Low levels of a potential that changes its power in four dimensions, bounded by tangent power laws

In the continuum in four dimensions, H = −∇² + V(r) (ħ = 1, mass ½), with V(r) = 4(1 + r²)^(3/4). A level (n,ℓ) has n radial nodes and angular momentum ℓ. Bound (0,0), (0,1), (1,0), (0,2), (0,3), (2,0), (0,4), (2,1) and (1,3), with errors relative to each level's kinetic energy.

Bounds are rounded outwards (lower ones down, upper ones up). Errors and gaps come from the printed numbers.

Here V′ = 6r/(1 + r²)^(1/4) is positive, and V″ = 3(2 + r²)/(1 + r²)^(5/4). If V is a convex function of h(r), each tangent c + a h lies below V and bounds every level from below, by min–max. Concavity gives upper bounds. Any contact radius t is valid. The tables round the best t, and give the tangent's a and c, the level in the potential a h, and the bound that results. Errors are measured from the middle of the node count's intervals, in the last table.

For h = −1/r, rV″ + 2V′ = 3r(6 + 5r²)/(1 + r²)^(5/4) is positive, so V is convex in h. Then a = 6t³/(1 + t²)^(1/4) and c = 2(2 + 5t²)/(1 + t²)^(1/4). The Coulomb levels give E ≥ c − 0.25a²/N², with N = n + ℓ + 1.5. This is best where t³V′ = 6t⁴/(1 + t²)^(1/4) equals 2N².
level | N | t | a | c | level of a h | lower | error
(0,0) | 1.5 | 0.97 | 4.6394 | 11.360 | −2.392 | 8.96 | 49%
(0,1) | 2.5 | 1.28 | 9.873 | 15.994 | −3.899 | 12.09 | 32%
(1,0) | 2.5 | 1.28 | 9.873 | 15.994 | −3.899 | 12.09 | 74%
(0,2) | 3.5 | 1.53 | 15.895 | 20.273 | −5.156 | 15.11 | 23%
(0,3) | 4.5 | 1.76 | 22.991 | 24.583 | −6.526 | 18.05 | 19%
(2,0) | 3.5 | 1.53 | 15.895 | 20.273 | −5.156 | 15.11 | 83%
(0,4) | 5.5 | 1.97 | 30.862 | 28.801 | −7.872 | 20.92 | 15%
(2,1) | 4.5 | 1.76 | 22.991 | 24.583 | −6.526 | 18.05 | 70%
(1,3) | 5.5 | 1.97 | 30.862 | 28.801 | −7.872 | 20.92 | 40%

For h = r², rV″ − V′ = −3r³/(1 + r²)^(5/4) is negative, so V is concave in h. Then a = 3/(1 + t²)^(1/4) and c = (4 + t²)/(1 + t²)^(1/4). The oscillator gives E ≤ c + M√a, with M = 4n + 2ℓ + 4. This is best where t³V′ = 6t⁴/(1 + t²)^(1/4) equals 0.5M².
level | M | t | a | c | level of a h | upper | error
(0,0) | 4 | 1.13 | 2.442 | 4.296 | 6.251 | 10.55 | 3.4%
(0,1) | 6 | 1.41 | 2.2818 | 4.554 | 9.063 | 13.62 | 2.7%
(1,0) | 8 | 1.65 | 2.1598 | 4.840 | 11.757 | 16.60 | 5.1%
(0,2) | 8 | 1.65 | 2.1598 | 4.840 | 11.757 | 16.60 | 2.3%
(0,3) | 10 | 1.87 | 2.0601 | 5.148 | 14.353 | 19.51 | 2.1%
(2,0) | 12 | 2.1 | 1.9671 | 5.514 | 16.830 | 22.35 | 6.0%
(0,4) | 12 | 2.1 | 1.9671 | 5.514 | 16.830 | 22.35 | 1.8%
(2,1) | 14 | 2.3 | 1.8943 | 5.866 | 19.269 | 25.14 | 5.8%
(1,3) | 14 | 2.3 | 1.8943 | 5.866 | 19.269 | 25.14 | 4.1%

For h = r^(3/2), rV″ − V′/2 = 3r/(1 + r²)^(5/4) is positive, so V is convex in h. Then a = 4√t/(1 + t²)^(1/4) and c = 4/(1 + t²)^(1/4). By scaling, E ≥ c + ε a^(4/7), where ε is a node-count bound for −∇² + r^(3/2).
level | ε | t | a | c | level of a h | lower | error
(0,0) | 3.4933 | 1.11 | 3.4478 | 3.2725 | 7.0860 | 10.358 | 2.9%
(0,1) | 4.9867 | 1.39 | 3.60390 | 3.0568 | 10.3745 | 13.431 | 1.5%
(1,0) | 6.2804 | 1.61 | 3.6867 | 2.906 | 13.237 | 16.14 | 2.9%
(0,2) | 6.4089 | 1.64 | 3.69604 | 2.8861 | 13.5271 | 16.413 | 0.92%
(0,3) | 7.7802 | 1.85 | 3.75171 | 2.7583 | 16.5623 | 19.320 | 0.62%
(2,0) | 8.876 | 2 | 3.78297 | 2.6750 | 18.9849 | 21.65 | 2.6%
(0,4) | 9.1124 | 2.1 | 3.80076 | 2.6228 | 19.5428 | 22.165 | 0.45%
(2,1) | 10.16 | 2.2 | 3.8165 | 2.573 | 21.841 | 24.41 | 1.9%
(1,3) | 10.269 | 2.2 | 3.8165 | 2.573 | 22.075 | 24.64 | 1.2%

A validated node count gives the true levels. They are shown with the gap between the best bounds above, the uncertified kinetic energy and mean radius, and the local power 1 + rV″/V′ there:
level | E between | envelope gap | ⟨T⟩ | ⟨r⟩ | power
(0,0) | 10.4459 and 10.4460 | 6.3% | 3.05 | 1.07 | 1.73
(0,1) | 13.4983 and 13.4984 | 4.2% | 4.46 | 1.36 | 1.68
(1,0) | 16.307 and 16.308 | 8.1% | 5.70 | 1.53 | 1.65
(0,2) | 16.4663 and 16.4664 | 3.2% | 5.80 | 1.61 | 1.64
(0,3) | 19.3641 and 19.3642 | 2.7% | 7.10 | 1.83 | 1.61
(2,0) | 21.858 and 21.859 | 8.6% | 8.16 | 1.91 | 1.61
(0,4) | 22.2023 and 22.2024 | 2.2% | 8.37 | 2.03 | 1.60
(2,1) | 24.592 and 24.593 | 7.8% | 9.37 | 2.10 | 1.59
(1,3) | 24.751 and 24.752 | 5.3% | 9.47 | 2.16 | 1.59

Of the eight steps between these levels in order of energy, the envelopes prove (0,0) < (0,1), (0,1) < (1,0), (0,2) < (0,3), (0,3) < (2,0) and (0,4) < (2,1).